Binary alloy on the bcc lattice, with V₁, V₂, V₃ and V₅

The infinite bcc lattice consists of the integer points (x, y, z) with all three coordinates even or all odd, with metric R² = x² + y² + z². Each site has an occupation n = 0 or 1, and H = Σ V nᵢnⱼ, counting each pair once, with couplings labelled by symmetry class. A solute atom has n = 1, and a host atom n = 0.

class | R² | example | pairs per site
1 | 3 | (0,0,0) to (1,1,1) | 4
2 | 4 | (0,0,0) to (2,0,0) | 3
3 | 8 | (0,0,0) to (2,2,0) | 6
5 | 12 | (0,0,0) to (2,2,2) | 4

Bound the least energy per site E₀ at each concentration θ from 0 to 1/4, for (V₁, V₂, V₃, V₅) = (10, 6, 9, 9).

With spatial averages θ = ⟨n⟩ and P = ⟨nᵢnⱼ⟩, the energy per site is E = 4V₁P₁ + 3V₂P₂ + 6V₃P₃ + 4V₅P₅. An inequality that holds in every state of a small cluster can be averaged over all the cluster's symmetry images. That makes it a linear constraint on these moments in any configuration, periodic or not. Below, a, b, c, … are the values on a cluster's sites, in order, and brackets give the classes of their pairs. Coexisting domains of two structures attain the chord between their points (θ, E). Kanamori's method proves a chord to be E₀ by writing E minus the chord as a sum of nonnegative terms.

For (10, 6, 9, 9), E = 40P₁ + 18P₂ + 54P₃ + 36P₅. A search of periodic cells suggests these structures, with moments (θ, P₁, P₂, P₃, P₅):
I: the pure host; (0, 0, 0, 0, 0); E = 0
II: solute atoms only where 4x − y + 2z ≡ 0 mod 9 (9-site cell, space group R-3); (1/9, 0, 0, 0, 0); E = 0
III: solute atoms only where 2x + z ≡ 0 mod 5 (5-site cell, space group I4/m); (1/5, 0, 1/15, 0, 0); E = 6/5
IV: solute atoms only at (0,0,0), (2,0,0), (0,4,0), (2,4,0), (2,6,0), (0,0,2), (3,1,3), (0,0,4), (0,0,6), with periods (3,3,−3), (4,0,4), (0,4,4) (36-site cell, space group P3₁21); (1/4, 1/24, 1/12, 1/72, 0); E = 47/12

Chord I–II is exact, as E = 40P₁ + 18P₂ + 54P₃ + 36P₅ ≥ 0.
On the 9-site cluster a (0,0,0), b (2,0,0), c (0,2,0), d (2,2,0), e (1,1,1), f (0,0,2), g (2,0,2), k (0,2,2), l (2,2,2) [ae, be, ce, de, ef, eg, ek, el in class 1; ab, ac, af, bd, bg, cd, ck, dl, fg, fk, gl, kl in 2; ad, ag, ak, bc, bf, bl, cf, cl, dg, dk, fl, gk in 3; al, bk, cg, df in 5], the integer N = a+b+c+d+e+f+g+k+l has ⟨N⟩ = 9θ and ⟨N²⟩ = 9θ + 16P₁ + 24P₂ + 24P₃ + 8P₅, so (N−1)(N−2) ≥ 0 gives L₁ = 1 − 9θ + 8P₁ + 12P₂ + 12P₃ + 4P₅ ≥ 0.
Chord II–III is exact, as E − ((27/2)θ − 3/2) = (3/2)L₁ + 28P₁ + 36P₃ + 30P₅ ≥ 0.
On the centred tetrahedron a (0,0,0), b (2,2,0), c (1,1,1), d (2,0,2), e (0,2,2) [ac, bc, cd, ce in 1; ab, ad, ae, bd, be, de in 3], N = a+b+c+d+e has ⟨N⟩ = 5θ and ⟨N²⟩ = 5θ + 8P₁ + 12P₃, so (N−1)(N−2) ≥ 0 gives L₂ = 1 − 5θ + 4P₁ + 6P₃ ≥ 0.
On the sites of L₁, N = a+b+c+d+2e+f+g+k+l has ⟨N⟩ = 10θ and ⟨N²⟩ = 12θ + 32P₁ + 24P₂ + 24P₃ + 8P₅, so (N−2)(N−3) ≥ 0 gives L₃ = 3 − 19θ + 16P₁ + 12P₂ + 12P₃ + 4P₅ ≥ 0.
On the sites of L₁, N = a+b+c+d+e+f+g+k+l has ⟨N⟩ = 9θ and ⟨N²⟩ = 9θ + 16P₁ + 24P₂ + 24P₃ + 8P₅, so (N−2)(N−3) ≥ 0 gives L₄ = 3 − 18θ + 8P₁ + 12P₂ + 12P₃ + 4P₅ ≥ 0.
On a cluster of 16 sites, optimized weights (not listed), checked on all 2¹⁶ states, give L₅ = 18 − 106θ + 85P₁ + 48P₂ + 105P₃ + 19P₅ ≥ 0.
Chord III–IV is not proved: E − ((163/3)θ − 7217/738) = (1492/369)L₂ + (14/123)L₃ + (415/738)L₄ + (76/369)L₅ + (3614/123)P₅ ≥ 0 falls 83/738 short, at moments (28/123, 7/246, 101/1476, 1/246, 0) for which no structure was found.

The formation energies E − 148θ are −148/9 (II), −142/5 (III) and −397/12 (IV). A linear program at fixed θ also bounds E₀, starting from the range that the one-site moment leaves each term alone (Fréchet's inequalities). The table gives its bound at the θ of II, III and IV as larger clusters are admitted, and the worst gap there, relative to the 16/3 by which IV beats a random arrangement with the same θ, which has E = 37/4.

θ | 1/9 | 1/5 | 1/4 | gap
each term alone (Fréchet) | 0 | 0 | 0 | 73%
plus L on ≤ 5 sites | 0 | 0 | 9/4 | 31%
plus L on ≤ 9 sites | 0 | 6/5 | 31/8 | 0.78%
plus L on ≤ 16 sites | 0 | 6/5 | 31/8 | 0.78%

The searches whose results were kept took 2 s.